Which solvable potential comes closest to the smeared Cornell potential for bottom–charm mesons?

In the continuum in three dimensions, H = −0.4∇² + V(r), in GeV and GeV⁻¹, for a reduced mass of 1.25, with V(r) = −0.6 erf(0.5r)/r + 0.18r. With n radial nodes, bound the levels (n = 2, ℓ = 1), (n = 0, ℓ = 4), (n = 0, ℓ = 6) and (n = 2, ℓ = 3) by pointwise comparison with solvable potentials. Errors, in brackets, are relative to the kinetic energy.

Bounds are rounded outwards (lower ones down, upper ones up). Errors and the gap come from the printed numbers.

Let U be V plus the centrifugal term. If U − W ≥ c everywhere, min–max puts each level above c plus W's level, and U − W ≤ c puts it below. Each c is proved in interval arithmetic, for rounded parameters. Only some of the forms tried are listed. On each side the last is the best, leaving aside any that barely improves on a simpler one. Errors are measured from the middle of the node count's interval.

For n = 2, ℓ = 1, U = −0.6 erf(0.5r)/r + 0.18r + 0.8/r², and a validated node count gives 1.3212 < E < 1.3213, with a kinetic energy near 0.520.
- The Coulomb form, W = 0.4[s(s − 1)/r² − b/r], has the level 0.4[−b²/(2n + 2s)²]. With s = 2 and b = 8.26: W = 0.8/r² − 3.304/r and U − W ≥ 1.3962, tightest at r ≈ 3.9. Adding 0.4[−(8.26/8)²] ≈ −0.4264 gives E ≥ 0.969 (68%).
- The Pöschl–Teller form, W = 0.4[α²s(s − 1)/sinh²(αr) − α²b(b + 1) sech²(αr)], has the level 0.4[−α²(b − s − 2n)²] if b > s + 2n. With α = 0.15, s = 1.83 and b = 14.3: W = 0.0136701/sinh²(0.15r) − 1.96911 sech²(0.15r) and U − W ≥ 1.9448, tightest at r ≈ 6.5. Adding 0.4[−(0.15·8.47)²] ≈ −0.6457 gives E ≥ 1.299 (4.3%).
- From below, the search found no gain from moving s away from 2 in the Coulomb form.
- The oscillator form, W = 0.4[s(s − 1)/r² + b²r²], has the level 0.4[b(4n + 2s + 1)]. With s = 2 and b = 0.213: W = 0.8/r² + 0.0181476r² and U − W ≤ 0.332, tightest at r ≈ 5.5. Adding 0.4[0.213·13] ≈ 1.1076 gives E ≤ 1.440 (23%).
- The trigonometric Rosen–Morse form, W = 0.4[s(s − 1)α²/sin²(αr) − bα cot(αr)], has the level 0.4[−b²/(2n + 2s)² + α²(n + s)²] inside a wall at π/α. With α = 0.25, s = 3.13 and b = 7.05: W = 0.1666725/sin²(0.25r) − 0.705 cot(0.25r) and U − W ≤ 0.8921, tightest at r ≈ 1.6 and 6.7. Adding 0.4[1.2825² − (7.05/10.26)²] ≈ 0.4691 gives E ≤ 1.362 (7.8%).
- From above, the search found no gain from moving s away from 2 in the oscillator form.
The gap is 12%. This is how far the two best curves lie from U:
r | 0.95 | 2 | 6 | 7.3 | 8.6
probability inside r | 2% | 15% | 51% | 85% | 98%
Pöschl–Teller, below | 0.0589 | 0.0170 | 0.0032 | 0.0072 | 0.0551
trigonometric Rosen–Morse, above | 0.2480 | 0.0196 | 0.0074 | 0.0064 | 0.1021

For n = 0, ℓ = 4, U = −0.6 erf(0.5r)/r + 0.18r + 8/r², and a validated node count gives 1.23318 < E < 1.23319, with a kinetic energy near 0.496.
- Coulomb, with s = 5 and b = 10.8: W = 8/r² − 4.32/r and U − W ≥ 1.6367, tightest at r ≈ 4.6. Adding 0.4[−(10.8/10)²] ≈ −0.4666 gives E ≥ 1.170 (13%).
- Pöschl–Teller, with α = 0.12, s = 4.61 and b = 18.1: W = 0.095858496/sinh²(0.12r) − 1.9912896 sech²(0.12r) and U − W ≥ 2.27889, tightest at r ≈ 3.4. Adding 0.4[−(0.12·13.49)²] ≈ −1.04821 gives E ≥ 1.2306 (0.52%).
- Oscillator, with s = 5 and b = 0.227: W = 8/r² + 0.0206116r² and U − W ≤ 0.2649, tightest at r ≈ 5.0. Adding 0.4[0.227·11] ≈ 0.9988 gives E ≤ 1.264 (6.2%).
- Trigonometric Rosen–Morse, with α = 0.2, s = 6.28 and b = 11.8: W = 0.5305344/sin²(0.2r) − 0.944 cot(0.2r) and U − W ≤ 0.95852, tightest at r ≈ 6.0. Adding 0.4[1.256² − (11.8/12.56)²] ≈ 0.27796 gives E ≤ 1.2365 (0.67%).

For n = 0, ℓ = 6, U = −0.6 erf(0.5r)/r + 0.18r + 16.8/r², and a validated node count gives 1.57901 < E < 1.57902, with a kinetic energy near 0.595.
- Coulomb, with s = 7 and b = 16.9: W = 16.8/r² − 6.76/r and U − W ≥ 2.1059, tightest at r ≈ 5.8. Adding 0.4[−(16.9/14)²] ≈ −0.5829 gives E ≥ 1.523 (9.4%).
- Pöschl–Teller, with α = 0.091, s = 6.47 and b = 27.1: W = 0.11722881716/sinh²(0.091r) − 2.522425724 sech²(0.091r) and U − W ≥ 2.98758, tightest at r ≈ 7.3. Adding 0.4[−(0.091·20.63)²] ≈ −1.40975 gives E ≥ 1.5778 (0.20%).
- Oscillator, with s = 7 and b = 0.199: W = 16.8/r² + 0.0158404r² and U − W ≤ 0.4104, tightest at r ≈ 6.2. Adding 0.4[0.199·15] ≈ 1.1940 gives E ≤ 1.605 (4.4%).
- Trigonometric Rosen–Morse, with α = 0.16, s = 8.78 and b = 18: W = 0.699478016/sin²(0.16r) − 1.152 cot(0.16r) and U − W ≤ 1.21168, tightest at r ≈ 4.8. Adding 0.4[1.4048² − (18/17.56)²] ≈ 0.36909 gives E ≤ 1.5808 (0.30%).

For n = 2, ℓ = 3, U = −0.6 erf(0.5r)/r + 0.18r + 4.8/r², and a validated node count gives 1.6493 < E < 1.6494, with a kinetic energy near 0.621.
- Coulomb, with s = 4 and b = 13.7: W = 4.8/r² − 5.48/r and U − W ≥ 1.8744, tightest at r ≈ 5.2. Adding 0.4[−(13.7/12)²] ≈ −0.5214 gives E ≥ 1.353 (48%).
- Pöschl–Teller, with α = 0.11, s = 3.67 and b = 21.6: W = 0.047426676/sinh²(0.11r) − 2.3626944 sech²(0.11r) and U − W ≥ 2.5759, tightest at r ≈ 7.9. Adding 0.4[−(0.11·13.93)²] ≈ −0.9392 gives E ≥ 1.636 (2.1%).
- Oscillator, with s = 4 and b = 0.19: W = 4.8/r² + 0.01444r² and U − W ≤ 0.4683, tightest at r ≈ 6.7. Adding 0.4[0.19·17] ≈ 1.2920 gives E ≤ 1.761 (18%).
- Trigonometric Rosen–Morse, with α = 0.19, s = 5.46 and b = 12.3: W = 0.351637104/sin²(0.19r) − 0.9348 cot(0.19r) and U − W ≤ 1.135, tightest at r ≈ 2.7 and 8.0. Adding 0.4[1.4174² − (12.3/14.92)²] ≈ 0.5318 gives E ≤ 1.667 (2.8%).

By these comparisons, the step from (n = 0, ℓ = 4) up to (n = 2, ℓ = 1) is between 0.062 and 0.132, which proves their order.